A Peierls distortion of the Kondo lattice model on the chain at n = 1

Spin-½ electrons move on an infinite one-dimensional lattice with sites A and B in each cell. Each site i also has a localized spin ½, labelled i′. Each cell's bonds, with the far end's cell offset in brackets, are A–B, B–A(1). Each site has two bonds.

  H = −Σ_bonds t T_ij + Σ_sites J_K S_i·S_i′,

with T_ij = Σ_σ (c†_iσ c_jσ + h.c.) and S_i the spin at i. Here t = 1 and J_K = 1. There is n = 1 electron per site, and e is the ground-state energy per site. A static distortion multiplies t by 1 + u on A–B, and by 1 − u on B–A(1), at an elastic cost Ku² per site, with |u| ≤ 1. For which K does the minimum of Φ = e(u) + Ku² provably lie at u ≠ 0, and where?

Bounds on e, Φ and |u| are rounded outwards (lower ones down, upper ones up), and the limits on K down. Gaps come from the printed numbers.

Lower bounds come from Anderson's argument. In a symmetry-averaged state equivalent terms have equal means, so one cell of H has the same mean as any cluster operator h with the same total coefficient for each type of term. That mean is at least the lowest level of h over all particle numbers. All sites are equivalent. At u ≠ 0 only the symmetries that keep the distortion count, so some types split. The coefficients are optimized on the sites A0 B0 A1, and then on A0 B0 A1 B1 A2, there with T_ij and S_i·S_j allowed on further pairs, in 4 s a point. Sites are named by position, so B1 is site B of cell 1. Upper bounds are from matrix-product states of bond dimension up to 56. The gap between the two is given relative to the energy 0.6490 that the undistorted trial state gains over uncorrelated sites, filled at random so as to minimize just the on-site terms. At u = 0 these have energy −0.7500.

At u = 0, with sites numbered from 1 as listed, the coefficients on three sites round to
  h = −2(T_12 + T_23)/2 + 2 S_2·S_2′.
With 0, 1, 2, … electrons the lowest levels are about 0.00, −2.35, −3.020, −3.020, −3.020, −2.35, 0.00. The proved minimum gives e ≥ −3.0202/2 = −1.5101.

At u = 0.5, the coefficients on three sites round to
  h = −1.5 T_12 − 0.5 T_23 + 0.11 S_1·S_1′ + 1.89 S_2·S_2′.
The levels are about 0.00, −2.44, −3.326, −3.327, −3.326, −2.44, 0.00. The proved minimum gives e ≥ −3.3270/2 = −1.6635.

The table's other lower bounds, including all those on 5 sites, come from separate certificates that are not shown. Unless stated otherwise, what follows uses the better lower bound in each row.
u | lower bound, 3 sites | lower bound, 5 sites | upper bound | gap
0 | −1.5101 | −1.4307 | −1.3990 | 4.9%
0.1 | −1.5165 | −1.4405 | – | –
0.2 | −1.5356 | −1.4685 | −1.4469 | 3.3%
0.3 | −1.5670 | −1.5117 | −1.4970 | 2.3%
0.4 | −1.6100 | −1.5674 | −1.5584 | 1.4%
0.5 | −1.6635 | −1.6334 | −1.6283 | 0.79%
0.6 | −1.7271 | −1.7077 | −1.7052 | 0.39%
0.8 | −1.8802 | −1.8754 | −1.8751 | 0.046%
1 | −2.0610 | −2.0610 | – | –

The lattice distorts if some trial state has Φ below the lower bound at u = 0:
  u = 0.2: (−1.4307 + 1.4469)/0.2² proves it for K < 0.405
  u = 0.3: (−1.4307 + 1.4970)/0.3² proves it for K < 0.736
  u = 0.4: (−1.4307 + 1.5584)/0.4² proves it for K < 0.798
  u = 0.5: (−1.4307 + 1.6283)/0.5² proves it for K < 0.790
  u = 0.6: (−1.4307 + 1.7052)/0.6² proves it for K < 0.762
  u = 0.8: (−1.4307 + 1.8751)/0.8² proves it for K < 0.694
So u ≠ 0 for every K < 0.798. The bound from three sites would reach K < 0.570. If the trial energy at u = 0 were exact, the limit would be 1.197.

A symmetry reverses u, and e is concave in u since H is linear in it. So between grid points e lies above the chords of the lower bounds. At K = 0.64 the best trial state has Φ ≤ −1.7052 + 0.64 × 0.6² ≤ −1.4748.
range of u | slope of the chord | Φ is at least | verdict
0 to 0.1 | −0.098 | −1.4345 | excluded
0.1 to 0.2 | −0.28 | −1.4429 | excluded
0.2 to 0.3 | −0.432 | −1.4541 | excluded
0.3 to 0.4 | −0.557 | −1.4650 | excluded
0.4 to 0.5 | −0.66 | −1.4734 | excluded
0.5 to 0.6 | −0.743 | −1.4776 | possible
0.6 to 0.8 | −0.8385 | −1.4793 | possible
0.8 to 1 | −0.928 | −1.4658 | excluded
Solving for the crossings, and rounding outwards, leaves 0.51 ≤ |u| ≤ 0.74.

At K = 0.44, u = 0.8 gives Φ ≤ −1.5935, which leaves 0.79 ≤ |u| ≤ 1. At K = 1, u = 0.3 gives Φ ≤ −1.4070, which leaves |u| ≤ 0.41. At K = 4, u = 0 gives Φ ≤ −1.3990, which leaves |u| ≤ 0.11.